Local energies for the spin-1/2 XXZ model on a wheel with seven spokes

The bonds ⟨ij⟩ are 1–2, 1–7, 1–8, 2–3, 2–8, 3–4, 3–8, 4–5, 4–8, 5–6, 5–8, 6–7, 6–8, 7–8. H = Σ J [Δ SᵢᶻSⱼᶻ − SᵢˣSⱼˣ − SᵢʸSⱼʸ], in the sector whose total Sᶻ is N below its maximum. Enclose the lowest eigenvalue E₀ for
  N = 3; J = 4; Δ = −1/2

Bounds are rounded outwards (lower ones down, upper ones up). Percentages come from the rounded numbers as printed.

No off-diagonal element is positive, so by Perron–Frobenius some ground state is nonnegative and has every symmetry. Up to the site permutations (1 2 3 4 5 6 7) and (1 2)(3 7)(4 6), the amplitudes (with their weights) are ψ₁ on ↓↓↓↑↑↑↑↑ (7), ψ₂ on ↓↓↑↓↑↑↑↑ (14), ψ₃ on ↓↓↑↑↓↑↑↑ (7), ψ₄ on ↓↓↑↑↑↑↑↓ (7), ψ₅ on ↓↑↓↑↓↑↑↑ (7), ψ₆ on ↓↑↓↑↑↑↑↓ (7), ψ₇ on ↓↑↑↓↑↑↑↓ (7). The weight w counts the configurations that share an amplitude. H is symmetric for the squared norm Σ wψ², and ⟨H⟩ = Σ wψ(Hψ)/Σ wψ². On the amplitudes, H acts as
  (Hψ)₁ = −2ψ₁ − 4ψ₂ − 4ψ₄ − 2ψ₆
  (Hψ)₂ = −2ψ₁ − 2ψ₂ − 2ψ₃ − 2ψ₄ − 2ψ₅ − 2ψ₆ − 2ψ₇
  (Hψ)₃ = −4ψ₂ − 2ψ₄ − 4ψ₅ − 4ψ₇
  (Hψ)₄ = −4ψ₁ − 4ψ₂ − 2ψ₃ − 4ψ₆
  (Hψ)₅ = −4ψ₂ − 4ψ₃ − 2ψ₅ − 4ψ₆ − 2ψ₇
  (Hψ)₆ = −2ψ₁ − 4ψ₂ − 4ψ₄ − 4ψ₅ + 2ψ₆ − 4ψ₇
  (Hψ)₇ = −4ψ₂ − 4ψ₃ − 2ψ₅ − 4ψ₆ − 2ψ₇
The row sums are −12, −14, −14, −14, −16, −16, −16, so E₀ ≥ −16 (Gershgorin).

For any positive ψ, the lowest level is a weighted average of the entry-by-entry ratios Hψ/ψ, as the overlap of ψ with that nonnegative ground state shows. So the least ratio is a lower bound (Barta), while ⟨H⟩ is an upper bound. ψ = (4, 5, 6, 5, 6, 6, 6) gives Hψ = (−60, −76, −78, −72, −92, −84, −92), with ratios of about −15, −15.2, −13, −14.4, −15.33, −14, −15.33. The least gives E₀ ≥ −46/3 ≥ −15.3334, and ⟨H⟩ = (−1680 − 5320 − 3276 − 2520 − 3864 − 3528 − 3864)/(112 + 350 + 252 + 175 + 252 + 252 + 252) = −3436/235 ≤ −14.6212.

ψ = (13, 16, 17, 15, 19, 18, 19) gives Hψ = (−186, −234, −246, −222, −280, −266, −280), with ratios of about −14.31, −14.625, −14.47, −14.8, −14.74, −14.78, −14.74. The least gives E₀ ≥ −74/5 = −14.8, and ⟨H⟩ = (−16926 − 52416 − 29274 − 23310 − 37240 − 33516 − 37240)/(1183 + 3584 + 2023 + 1575 + 2527 + 2268 + 2527) ≤ −14.6568.

ψ = (45, 56, 59, 53, 67, 64, 67) gives Hψ = (−654, −822, −866, −778, −984, −934, −984), with ratios of about −14.53, −14.68, −14.68, −14.68, −14.69, −14.59, −14.69. The least gives E₀ ≥ −984/67 ≥ −14.6866, and ⟨H⟩ = (−206010 − 644448 − 357658 − 288638 − 461496 − 418432 − 461496)/(14175 + 43904 + 24367 + 19663 + 31423 + 28672 + 31423) ≤ −14.6579.

Hence −14.6866 ≤ E₀ ≤ −14.6579, a gap of 0.23% of the trial energy's depth below the best unsymmetrized configuration (at −2). Numerically (uncertified) E₀ ≈ −14.6581, so the lower bound has over 99% of the slack.